Closed-walk bounds for the Γ-matrix Kitaev model on the checkerboard lattice, K = (1, 1)

Eight-level systems, each with seven anticommuting Hermitian matrices Γ that square to 1, sit on the infinite checkerboard lattice (a square lattice with both diagonals in every other square). Its 2D cell has two sites (A1, A2), and A2(1,0) is A2 shifted by (1,0) cells. Each cell's six bonds form two symmetry classes:
class 1, K₁ = 1: A1–A2, A1–A2(1,0), A1–A2(0,1), A1–A2(1,1) (making a connected net)
class 2, K₂ = 1: A1–A1(0,1), A2–A2(1,0) (making chains)
A site uses a different Γ for each of its bonds in H = Σ K ΓᵢΓⱼ. Bound the ground-state energy per site, e, without assuming a flux sector.

Bounds are rounded outwards (lower ones down, upper ones up). Gaps come from the printed bounds.

Kitaev's mapping turns H into free Majorana fermions with conserved bond signs uᵢⱼ = −uⱼᵢ = ±1. For the best signs, e = −⟨|ε|⟩/2, averaged over the eigenvalues ε of Mᵢⱼ = iKuᵢⱼ. Row sums show |ε| ≤ 6. The moments μₙ = ⟨εⁿ⟩ count closed walks, and odd loops cancel against their reverses. Let w₁, w₂, w₃ be the mean product of iu around these loops, from −1 (π flux) to 1:
w₁: A1–A1(0,1)–A2(0,1)–A2(1,1), two squares a cell
w₂: A1–A2(0,1)–A1(0,1)–A2(1,1), one square a cell
w₃: A1–A2(1,0)–A1(1,0)–A2(1,1), one square a cell
With ΣK² = 6 at A1,
  μ₂ = 6
  μ₄ = 66 + 8w₁ + 4w₂ + 4w₃
  μ₆ = 864 + 216w₁ + 108w₂ + 120w₃ + 204v
where −1 ≤ v ≤ 1 averages the 34 further loops a cell that 6 steps can trace.

Cauchy–Schwarz gives e ≥ −√μ₂/2 ≥ −1.2248. An even polynomial that touches t = |ε| from above at 2 and 4 uses more:
  2816 + 1200t² − 48t⁴ + t⁶ − 3456t = (t − 2)²(t − 4)²(44 + 12t + t²) ≥ 0.
Averaging gives 3456⟨|ε|⟩ ≤ 7712 − 168w₁ − 84w₂ − 72w₃ + 204v, which is at most 8240, at w₁ = −1, w₂ = −1, w₃ = −1 and v = 1. So e ≥ −515/432 > −1.1922.

For a trial sector, take u = 1 along each bond as listed, but −1 on A1–A2(1,0) and A1–A2(0,1), repeated by (1,1) and (1,−1). Then w₁ = −1, w₂ = −1 and w₃ = −1, and this sector has μ₄ = 50 and μ₆ = 480. Hölder's inequality gives e ≤ −√(μ₂³/μ₄)/2 ≤ −1.0392, and polynomials under |ε| of degree 8 and 60 give −1.1228 and −1.1489. An uncertified band sum is −1.1491.

Any even polynomial above |ε| on [0, 6] bounds e from below once every loop is given its worst flux. A linear program picks one of each degree, and Sturm's theorem checks it. The last two columns describe the uncertified optimum, and like the gap they use the loop relations.
degree | loop types | e ≥ | with loop relations | relative gap to −1.1489 | touches at t | w₁, w₂, w₃
2 | 0 | −1.2248 | −1.2248 | 6.6% | 2.4 | –
4 | 3 | −1.2041 | −1.2041 | 4.8% | 2.4, 6.0 | −1, −1, −1
6 | 11 | −1.1903 | −1.1619 | 1.1% | 1.7, 3.2 | −0.96, −1, −0.96
8 | 68 | −1.1903 | −1.1603 | 0.99% | 1.6, 3.2, 6.0 | −1, −1, −1
The 1062 loop relations at degree 8 are among the linear inequalities that follow when two loops' signs fix that of a third.

The best lower bound is the table's entry for degree 8 with loop relations, from a separate polynomial that isn't printed. So −1.1603 ≤ e ≤ −1.1489. At degree 8 with the loop relations, w₁ ≥ −0.12 would force e ≥ −1.1487, so over 56% of those squares have π flux; and w₂ ≥ −0.42 would force e ≥ −1.1486, so over 71% of those squares have π flux; and w₃ ≥ −0.3 would force e ≥ −1.1486, so over 65% of those squares have π flux.